Moment hierarchy for a compass–Heisenberg-type model on the checkerboard lattice, K = (−1, −1), J = 0.1

Spins 1/2 with Pauli matrices σ = (X, Y, Z) sit on the infinite checkerboard lattice (a square lattice with both diagonals in every other square). Its 2D cell has two sites (A1, A2), and A2(−1,−1) is A2 shifted by (−1,−1) cells. Each cell's six bonds form two symmetry classes:
class 1, K₁ = −1: x-bonds A1–A2, A1–A2(−1,−1); y-bonds A1–A2(−1,0), A1–A2(0,−1) (making a connected net)
class 2, K₂ = −1: x-bond A1–A1(0,1); y-bond A2–A2(1,0) (making chains)
H = Σ K σᵞᵢσᵞⱼ + J Σ σᵢ·σⱼ counts each bond once, with J = 0.1. Here γ is the bond's own axis. Bound the ground-state energy per site, e.

Bounds and proved ranges are rounded outwards (lower ends down, upper ends up). Gaps and percentages come from the printed numbers.

Let k₁, k₂ be the means of ⟨σᵞσᵞ⟩ over each class and c₁, c₂ those of ⟨σ·σ⟩ over each class. Then e = −2k₁ − k₂ + 0.2 c₁ + 0.1 c₂. A symmetry that permutes the bonds' axes permutes X, Y and Z with them, by a rotation that includes time reversal if the permutation is odd. One bond is diagonal in Bell states, with levels 0.7, 1.1, −0.9, −0.9. Term by term, e ≥ −3 × 0.9 = −2.7000.

Any state bounds e from above. These repeat a unit along the given cell vectors, perhaps with commuting or disjoint gates on top, so that interval arithmetic can evaluate them on the infinite lattice.
optimized unit | repeated by | e ≤
two unentangled spins | (1,0) (0,1) | −1.3433
two spins with 6 commuting gates exp(−iθSᶻSᶻ), one a bond, in local axes | (1,0) (0,1) | −1.3971
one 16-site cluster | (2,−2) (1,3) | −1.3857
one 16-site cluster joined by three 4-site gates | (2,−2) (1,3) | −1.4047

The matrix ⟨P†Q⟩ over any list of operators is positive semidefinite in every state. A ground state averaged over symmetries keeps its energy, so entries can be equated under translations and 4 point operations, and many vanish or coincide by spin symmetries and time reversal. Optimizing over the remaining entries, or moments, is a semidefinite program, whose dual certificate is verified in interval arithmetic. The list is centred on A1, with 1 included, and reach is the sum of an operator's sites' distances from the centre, in bonds. For example, with A1, A2, A2(−1,0), A1(0,1) as sites 0 to 3, the matrix's real part includes
P \ Q | X₀ | X₁ | X₂ | iZ₀Y₂ | iZ₀Y₃
X₀ | 1 | k₁ | ⟨X₀X₂⟩ | k₁ | ⟨Y₀Y₃⟩
X₁ | k₁ | 1 | ⟨Y₀Y₃⟩ | 0 | 0
X₂ | ⟨X₀X₂⟩ | ⟨Y₀Y₃⟩ | 1 | −⟨Z₀Z₂⟩ | 0
iZ₀Y₂ | k₁ | 0 | −⟨Z₀Z₂⟩ | 1 | ⟨X₀X₂⟩
iZ₀Y₃ | ⟨Y₀Y₃⟩ | 0 | 0 | ⟨X₀X₂⟩ | 1

rung | operators added (how many) | moments | e ≥ | relative gap to −1.4047 | uncertified k₁, k₂, c₁, c₂ | seconds
1 | X, Y, Z to reach 1 (21); H's own bond strings to reach 1 (18) | 24 | −1.5928 | 13% | 0.60, 0.63, 0.86, 0.76 | <0.1
2 | X, Y, Z to reach 5 (357); H's own bond strings to reach 3 (90) | 1160 | −1.5445 | 10% | 0.60, 0.63, 0.91, 0.92 | 2
3 | other Pauli strings on bonds to reach 2 (72) | 1331 | −1.4692 | 4.6% | 0.54, 0.66, 0.88, 0.90 | 2
4 | X, Y, Z to reach 7 (669); H's own bond strings to reach 5 (258); other Pauli strings on bonds to reach 6 (696) | 6858 | −1.4659 | 4.4% | 0.54, 0.66, 0.88, 0.90 | 140

Starting from rung 3's −1.4692, each group of operators is either dropped or extended by one shell, and the extensions' gains were used to choose rung 4:
operators | e ≥ if dropped | next reach (how many) | moments | e ≥ if extended
X, Y, Z | −1.5445 | 6 (501) | 1538 | −1.4678
H's own bond strings | −1.4713 | 4 (156) | 1817 | −1.4692
other Pauli strings on bonds | −1.5445 | 3 (180) | 2055 | −1.4682
Of the extensions that were run, that of X, Y, Z gains most, 0.0014 or 2.2% of that rung's gap.

Rung 4 raises the −2.7000 found by hand to −1.4659, with a separate certificate that isn't printed. So −1.4659 ≤ e ≤ −1.4047, which is 0.0614 to 0.1226 below the unentangled state's −1.3433. Diagonalizing 16 sites with periods (2,2) (2,−2) gives an uncertified −1.4273. Minimizing and maximizing a mean under rung 3 and e ≤ −1.4047 bounds it too.
symmetry-averaged mean | rung 4, uncertified | best trial state | proved range
k₁ | 0.537 | 0.482 | 0.406 to 0.595
k₂ | 0.658 | 0.707 | 0.456 to 0.831
c₁ | 0.880 | 0.858 | not run
c₂ | 0.904 | 0.960 | ≥ 0.562

At other values of J, rung 3 and a state with commuting gates, its repeating unit and angles chosen afresh for each row, give these bounds, beside the rung's uncertified means:
J | e ≥ | e ≤ | relative gap | k₁ | k₂ | c₁ | c₂
−0.5 | −3.1729 | −3.1017 | 2.3% | 0.55 | 0.62 | 0.97 | 0.97
−0.3 | −2.5942 | −2.5212 | 2.9% | 0.55 | 0.63 | 0.96 | 0.96
−0.1 | −2.0228 | −1.9500 | 3.7% | 0.55 | 0.64 | 0.94 | 0.95
0.3 | −1.0107 | −0.9248 | 9.3% | 0.53 | 0.38 | 0.57 | 0.33
0.5 | −1.1537 | −1.1279 | 2.3% | 0.47 | −0.43 | 0.03 | −1.36
0.9 | −1.7570 | −1.6411 | 7.1% | 0.32 | −0.42 | −0.17 | −1.37